Is there a complete gap above band 2 of a body-centred tetragonal lattice with space group I4₁?

An atom in the infinite continuum has H = −∇² + V with

V = −3 (cos x cos z − cos y sin z) − 2 [cos(2x + y) cos z + cos(x − 2y) sin z].

The coordinates are the phases bᵢ·r of the conventional cell's reciprocal basis, so ∇² = ∂x² + ∂y² + 0.75∂z², with energies in units of ħ²b₁²/2m. Reciprocal vectors G = (h, j, l) have integer entries with h + j + l even, and |G|² = h² + j² + 0.75l². Bound Δ = min E₃(k) − max E₂(k), over the whole Brillouin zone of the primitive cell.

Bounds are rounded outwards (lower ones down, upper ones up), and squared distances are rounded up. Percentages and bounds on Δ come from the printed numbers, unless marked “before rounding” or “by slope”.

Term by term V ≥ −(3×2 + 2×2) = −10, and subdividing the cell proves V ≥ v = −5.66.

Symmetry and time reversal leave 1/8 of the zone, a polyhedron with corners Γ = (0, 0, 0), (1/2, 1/2, 0), (1/2, −1/2, 0), (1/2, 1/2, 1/2), (1/2, −1/2, 1/2), (0, 0, 1), (7/8, 1/8, 0), (7/8, −1/8, 0), (1/8, 1/8, 1) and (1/8, −1/8, 1), where |k|² ≤ 25/32. Plane waves up to a cutoff give upper bounds. On the rest H(k) ≥ d(G) = (|G| − |k|max)² − 5.66. If every d exceeds −0.5, subtracting Σ V|G⟩⟨G|V/(d + 0.5) over them (Schur) gives a lower matrix, whose levels below −0.5 are lower bounds at every k. Where a coarse search puts the edges, the two matrices give:

G² up to | waves | least d | E₂ at Γ | E₃ at (0, 0, 1)
5 | 27 | (√5.75 − 0.884)² − 5.66 ≈ −3.4 | ≤ −0.852, no lower bound | ≤ −0.587, no lower bound
8 | 63 | (√9.75 − 0.884)² − 5.66 ≈ −0.6 | ≤ −1.155, no lower bound | ≤ −0.925, no lower bound
14 | 145 | (√15.75 − 0.884)² − 5.66 ≈ 3.9 | [−1.280, −1.259] | [−1.130, −1.071]
23.75 | 305 | (√25.75 − 0.884)² − 5.66 ≈ 11.9 | [−1.2667, −1.2656] | [−1.0935, −1.0919]
32 | 471 | (√34 − 0.884)² − 5.66 ≈ 18.8 | [−1.26615, −1.26603] | [−1.09285, −1.09273]

With 471 waves, the symmetry points and corners show that Δ ≤ −1.092 + 1.267 = 0.175:

k | levels for V = 0 | lower bands, roughly | E₂ | E₃
Γ | 0, 7/4 (×8) | −2.01 | [−1.267, −1.266] | [−0.701, −0.700]
(1/2, 0, 1/2) | 7/16 (×2), 23/16 (×4) | −1.87 | [−1.553, −1.551] | [−0.842, −0.841]
(1/2, 1/2, 0) | 1/2 (×2), 5/4 (×4) | −1.78 | [−1.699, −1.698] | [−0.763, −0.762]
(1/2, 1/2, 1/2) | 11/16 (×4) | −1.74 | [−1.739, −1.738] | [−0.647, −0.646]
(0, 0, 1) | 3/4 (×2), 1 (×4) | −1.70 | [−1.698, −1.697] | [−1.093, −1.092]
(7/8, 1/8, 0) | 25/32 (×4) | −1.71 | [−1.699, −1.697] | [−1.057, −1.055]

In between, use that H(k) − |k|² is affine in k. Cut the domain into seven cells and freeze the two lowest states of each centre. Their top Ritz value is at least E₂ and convex in k, so the corners prove E₂ ≤ −0.703:

corners (worst 6 cells) | top Ritz value there
Γ, (0, 0, 1), (1/8, 1/8, 1), (1/8, −1/8, 1) | −0.703, −1.643, −1.630, −1.630
Γ, (1/2, 1/2, 1/2), (1/8, 1/8, 1), (1/8, −1/8, 1) | −0.822, −1.401, −1.570, −1.438
Γ, (1/2, 1/2, 0), (1/2, 1/2, 1/2), (7/8, 1/8, 0) | −0.886, −1.638, −1.540, −1.474
Γ, (1/2, −1/2, 0), (1/2, −1/2, 1/2), (7/8, −1/8, 0) | −0.886, −1.639, −1.542, −1.472
Γ, (1/2, 1/2, 1/2), (1/2, −1/2, 1/2), (1/8, −1/8, 1) | −0.903, −1.191, −1.334, −1.397
Γ, (1/2, 1/2, 1/2), (7/8, 1/8, 0), (7/8, −1/8, 0) | −0.908, −1.357, −1.568, −1.483

For E₃, cut the domain afresh, and in each cell add to the lower matrix a large multiple of the projector on the centre's two lowest states. That has rank two, so the least eigenvalue μ is still at most E₃. For any point c, μ − |k − c|² is concave in k, so its least value at the corners bounds the whole cell. With rounded entries this gives E₃ ≥ −1.272:

corners (worst 6 cells) | μ there | c | squared distance to c | least difference
Γ, (1/2, 1/2, 1/2), (1/2, −1/2, 1/2), (7/8, −1/8, 0) | −0.884, −0.954, −0.905, −1.147 | (0.6, 0.02, 0.18) | 0.385, 0.318, 0.358, 0.121 | −1.272
Γ, (1/2, 1/2, 1/2), (7/8, 1/8, 0), (7/8, −1/8, 0) | −0.927, −0.837, −1.112, −1.168 | (0.58, −0.02, 0.05) | 0.339, 0.429, 0.110, 0.100 | −1.268
Γ, (1/2, 1/2, 1/2), (1/2, −1/2, 1/2), (1/8, −1/8, 1) | −0.828, −0.972, −0.876, −1.129 | (0.27, 0.05, 0.68) | 0.423, 0.280, 0.380, 0.129 | −1.258
Γ, (1/2, −1/2, 0), (1/2, −1/2, 1/2), (7/8, −1/8, 0) | −0.905, −0.777, −0.756, −1.153 | (0.58, −0.08, 0) | 0.343, 0.183, 0.371, 0.090 | −1.248
Γ, (1/2, 1/2, 0), (1/2, 1/2, 1/2), (7/8, 1/8, 0) | −0.926, −0.797, −0.748, −1.141 | (0.56, 0.08, 0) | 0.320, 0.180, 0.368, 0.102 | −1.246
Γ, (1/2, 1/2, 1/2), (1/8, 1/8, 1), (1/8, −1/8, 1) | −0.803, −0.826, −1.079, −1.158 | (0.16, 0, 0.73) | 0.426, 0.406, 0.072, 0.072 | −1.232

Conversely, E₂ ≥ −1.26615 at Γ and E₃ ≤ −1.09273 at (0, 0, 1), so Δ ≤ 0.17342. The slack is the distance to that, as a share of its size. Now bisect the worst cell repeatedly, each half keeping its parent's bound if that is better. Here the corner values and distances aren't rounded. For comparison, the last column uses only that √(E + 5.66) has slope at most 1 in k, with at least as many cells.

cells | max E₂ ≤ | min E₃ ≥ | Δ ≥ | slack | time | Δ ≥, by slope
7 + 7 | −0.703 | −1.269 | −0.566 | 426% | 4.2 s | −4.943
40 + 40 | −1.109 | −1.111 | −0.002 | 101% | 42 s | −2.733
200 + 200 | −1.26571 | −1.09293 | 0.17278 | 0.37% | 200 s | −1.268

So 0.17278 ≤ Δ ≤ 0.17342, and the gap is complete. Before rounding, the cutoff's uncertainty in the two levels behind the upper bound makes up 35% of this interval. Discarding the cells whose bounds rule them out puts the maximum within 0.12 of Γ and the minimum within 0.25 of (0, 0, 1), up to symmetry, so the gap is indirect.

The same proof at other depths gives:

V scaled by | max E₂ | min E₃ | Δ
0.25 | [1.205, 1.207] | [0.710, 0.730] | [−0.497, −0.475]
0.5 | [0.446, 0.448] | [0.309, 0.311] | [−0.139, −0.135]
0.75 | [−0.385, −0.384] | [−0.344, −0.343] | [0.040, 0.042]
1 | [−1.26615, −1.26571] | [−1.09293, −1.09273] | [0.17278, 0.17342]

The gap opens between 0.5 and 0.75 times this depth.